The ground-state spin of spins 1/2 and 1 on an elongated square bipyramid

Sites 1…8 have spin s = 1; sites 9, 10 have spin s = 1/2. H = Σ J Sᵢ·Sⱼ over 20 bonds:
J = 4 on 1–9, 2–9, 3–9, 4–9, 5–10, 6–10, 7–10, 8–10
J = 1 on 1–2, 1–4, 1–5, 2–3, 2–6, 3–4, 3–7, 4–8, 5–6, 5–8, 6–7, 7–8
Without diagonalizing, which total spin from 0 to 9 has the least energy E(S)? M is the total Sᶻ.

Bounds, including those in the coupled state's steps, are rounded outwards (lower ones down, upper ones up). Differences and the percentage come from the printed bounds.

Lieb–Mattis fails on the loop 1–2–9–1, with its 3 antiferromagnetic bonds. A best collinear state turns 2, 4, 5, 7 down and frustrates 1–9, 3–9, 6–10, 8–10, for an energy −28 + 2×8 = −12 and |M| = 1. Others tie with it at |M| = 0.

S(A) sums the spins on the sites A, and a ⊗ b → c gives the sizes of two spins and of their sum. In a coupled state Sᵢ acts as gᵢS(A) (projection theorem), with g = 1 at first. Joining A to B adds the energy K times the product S(A)·S(B), where K = Σ J gᵢgⱼ over the bonds between them:
  Align S(1,3) to 2: g = 1/2.
  Align S(5,7) to 2: g = 1/2.
  S(1,3) with S₉, 2 ⊗ 1/2 → 3/2: product (3.75 − 6 − 0.75)/2 = −1.5, K = 2×4×(1/2) = 4, energy −6; g scales by (6 − 1.5)/3.75 = 6/5 and −1/5.
  S(5,7) with S₁₀, 2 ⊗ 1/2 → 3/2: product (3.75 − 6 − 0.75)/2 = −1.5, K = 2×4×(1/2) = 4, energy −6; g scales by (6 − 1.5)/3.75 = 6/5 and −1/5.
  S₄ with S(5,7,10), 1 ⊗ 3/2 → 5/2: product (8.75 − 2 − 3.75)/2 = 1.5, K = 0, energy 0; g scales by (2 + 1.5)/8.75 = 2/5 and 3/5.
  S(1,3,9) with S₆, 3/2 ⊗ 1 → 5/2: product (8.75 − 3.75 − 2)/2 = 1.5, K = 0, energy 0; g scales by (3.75 + 1.5)/8.75 = 3/5 and 2/5.
  S(1,3,6,9) with S₂, 5/2 ⊗ 1 → 3/2: product (3.75 − 8.75 − 2)/2 = −3.5, K = 2×1×(9/25) + 1×(2/5) + 4×(−3/25) = 0.64, energy −2.24; g scales by (8.75 − 3.5)/3.75 = 7/5 and −2/5.
  S(1,2,3,6,9) with S₈, 3/2 ⊗ 1 → 5/2: product (8.75 − 3.75 − 2)/2 = 1.5, K = 0, energy 0; g scales by (3.75 + 1.5)/8.75 = 3/5 and 2/5.
  S(1,2,3,6,8,9) with S(4,5,7,10), 5/2 ⊗ 5/2 → 0: product (0 − 8.75 − 8.75)/2 = −8.75, K > 0.6350, energy < −5.556.
So min E ≤ −2×6 − 2.24 − 5.556 = −19.796, with S = 0. A matrix-product state certifies E(0) ≤ −22.765. Any sector with a lower bound above that is out.

Split H − 5M into solvable pieces and their symmetry images, whose minima add up to a lower bound. M′ is a piece's own M:
  S₁·S₅ − 2M′ is least at 1 ⊗ 1 → 1: −1 − 2×1 = −3; likewise S₂·S₆, S₃·S₇ and S₄·S₈
  2 S₉·S(1,2,3,4) is least at 1/2 ⊗ 4 → 7/2: 2×(−2.5) = −5; likewise S₁₀·S(5,6,7,8)
  0.5 S(1,2,9)² − 1.5M′ is least at spin 1/2: 0.5×0.75 − 1.5×(1/2) = −0.375 [8 images]
Bonds in several pieces get their full J: 2 + 2×1 = 4 on 1–9 (and bonds equivalent by symmetry). The pieces' fields total 2 + 2×1.5 = 5 on 1…8; 4×1.5 = 6 on 9, 10. The field in excess on single spins costs at most 2×1×(1/2) = 1. Subtract the squares' s(s+1) terms, 19. The sum is −4×3 − 2×5 − 8×0.375 − 1 − 19 = −45, so at M = S, E(S) ≥ −45 + 5S. That reaches −22.765 at S ≈ 4.45, and excludes S ≥ 5.

A moment bound minimizes ⟨H⟩ requiring only ⟨O†O⟩ ≥ 0 for spin polynomials O of a given degree (at degree 3, scalars and vectors on connected sites), and that S² acts as S(S+1) in the moments used. Optimality adds two facts about a sector's lowest state: ⟨[H, Sᵢ·Sⱼ×Sₖ]⟩ = 0, and ⟨[O, [H, O]]⟩ ≥ 0 for O = Σ c Sᵢ·Sⱼ. Certified bounds on E(S) (costs are for S = 0), with a dash where one wasn't run:
S | multiplets | degree 1 (8 moments, <0.1 s) ≥ | degree 2 (102, 0.1 s) ≥ | + optimality (102, 0.2 s) ≥ | + degree 3 (604, 1 s) ≥ | trial ≤
0 | 323 | −36.001 | −23.509 | −23.303 | −22.829 | −22.765
1 | 835 | −35.579 | −23.111 | −22.925 | −22.431 | −22.041
2 | 1030 | −34.737 | −22.242 | – | – | –
3 | 910 | −33.474 | −20.803 | – | – | –
4 | 622 | −31.790 | −18.735 | – | – | –
The spins not listed are already excluded.

Degree 1 removes none; degree 2 removes S = 2, 3 and 4; optimality removes none; degree 3 removes S = 1. E(0) is enclosed to 0.064 (0.28% of 22.765). So the ground state has S = 0. The lowest level of another spin lies between −22.431 + 22.765 = 0.334 and −22.041 + 22.829 = 0.788 higher.

Uncertified, symmetrized ⟨Sᵢ·Sⱼ⟩ at S = 0 in the last relaxation (trial state in brackets), for one bond of each symmetry class: −0.66 (−0.66) on 1–2, −1.44 (−1.44) on 1–5, −0.37 (−0.37) on 1–9.